Quantum Max Cut on a triangle-free graph with 7 vertices and 8 edges

On 7 qubits, hᵢⱼ = (1 − SWAPᵢⱼ)/2 projects on a singlet. Bound the top eigenvalue λ of Σ hᵢⱼ over the 8 edges 1–2, 2–3, 2–6, 3–4, 3–7, 4–5, 5–6, 6–7.

Bounds are rounded outwards (lower ones down, upper ones up). Percentages come from the printed bounds, and the share of λ that the matching achieves is rounded down.

Any state's score bounds λ from below. A maximum cut, {1,3,5,6} | {2,4,7}, misses 5–6, and scores 7/2 as a product state. Singlets on the matching 2–6, 3–7, 4–5 leave 1/4 on the other edges, and score 3 + 5/4 = 4.25.

From above, a star of d edges has Σh ≤ (d+1)/2, so the positive parts of 2⟨h⟩ − 1 form a fractional matching. Its dual, yᵢ + yⱼ ≥ 1 with y = 1 on {2} and 1/2 on {3…7} (0 elsewhere), gives λ ≤ (8 + 3.5)/2 = 5.75.

Squares of Hermitian operators are nonnegative, and expand by h² = h and {hᵢⱼ, hᵢₖ} = (hᵢⱼ + hᵢₖ − hⱼₖ)/2. Images are under (3 6)(4 5).
  (8 − 6h₁₂ − 3(h₂₃ + h₂₆))² = 64 − 42h₁₂ − 25.5(h₂₃ + h₂₆) − 9(h₁₃ + h₁₆) − 4.5h₃₆, weight 6
  (8 − 3h₂₃ − 4h₃₄ − 5h₃₇)² = 64 − 25.5h₂₃ − 32h₃₄ − 37.5h₃₇ − 6h₂₄ − 7.5h₂₇ − 10h₄₇, weight 4, 2 images
  (3 − 2(h₃₄ + h₄₅))² = 9 − 6(h₃₄ + h₄₅) − 2h₃₅, weight 21, 2 images
  (3 − 2(h₃₇ + h₆₇))² = 9 − 6(h₃₇ + h₆₇) − 2h₃₆, weight 17
The weighted sum is ≥ 0, with constant 6×64 + 2×4×64 + 2×21×9 + 17×9 = 1427. Dropping non-edges, each coefficient of −h should reach 254:
  1–2: 6×42 = 252, short by 2
  2–3, 2–6: 6×25.5 + 4×25.5 = 255
  3–4, 5–6: 4×32 + 21×6 = 254
  3–7, 6–7: 4×37.5 + 17×6 = 252, short by 2 each
  4–5: 2×21×6 = 252, short by 2
Since h ≤ 1, λ ≤ (1427 + 8)/254 < 5.6497.

Diagonalization certifies 5.04082 ≤ λ ≤ 5.04083. Measured from the lower end, the stars are 14% off and these squares 12%. At level k of a hierarchy, a semidefinite program finds the best sum of squares of degree-k polynomials in Paulis or swaps:
  Pauli level 1 (13 moments): λ ≤ 7.1138, 41% off
  swap level 1 (70 moments): λ ≤ 5.1200, 1.6% off
  Pauli level 2 (70 moments): λ ≤ 5.0636, 0.45% off
  swap level 2 (127 moments, 0.7 s): λ ≤ 5.04083, <0.001% off

Uncertified ⟨h⟩ at swap level 1 (in brackets, the top eigenstate), for one edge of each symmetry class: 0.77 (0.68) on 1–2, 0.57 (0.63) on 2–3, 0.54 (0.34) on 3–4, 0.68 (0.73) on 3–7, 0.75 (0.97) on 4–5. The relaxation puts 7.648 on the 21 pairs within {1…7}, where a total spin ≥ 1/2 allows (7 − 1)(7 + 3)/8 = 7.5. That constraint alone gives 5.1022, closing 22% of the gap. Summed before rounding, the relaxation puts 3.205 on 3–4, 3–7, 4–5, 5–6, 6–7, whose top eigenvalue is ≈ 3.118. That constraint alone gives 5.0849, closing 44% of the gap.

Total spin 7/2 scores 0. For each lower total spin S, the top eigenvalue, and its bound from swap level 1 with ⟨hS²⟩ = S(S+1)⟨h⟩ imposed:
  S = 5/2, irrep [6,1], dimension 7 − 1 = 6: x/2 ≈ 2.515, where x⁴ − 10x³ + 32x² − 38x + 14 = 0; bound 2.516
  S = 3/2, irrep [5,2], dimension 21 − 7 = 14: 4.175; bound 4.225
  S = 1/2, irrep [4,3], dimension 35 − 21 = 14: 5.041; bound 5.083
Only S = 1/2 has a bound reaching λ.

By the printed squares alone, the matching achieves 4.25/5.6497 ≥ 75.2% of λ. With an integral matching the star formula would read (8 + 3)/2 = 5.5, which the squares miss but diagonalization confirms.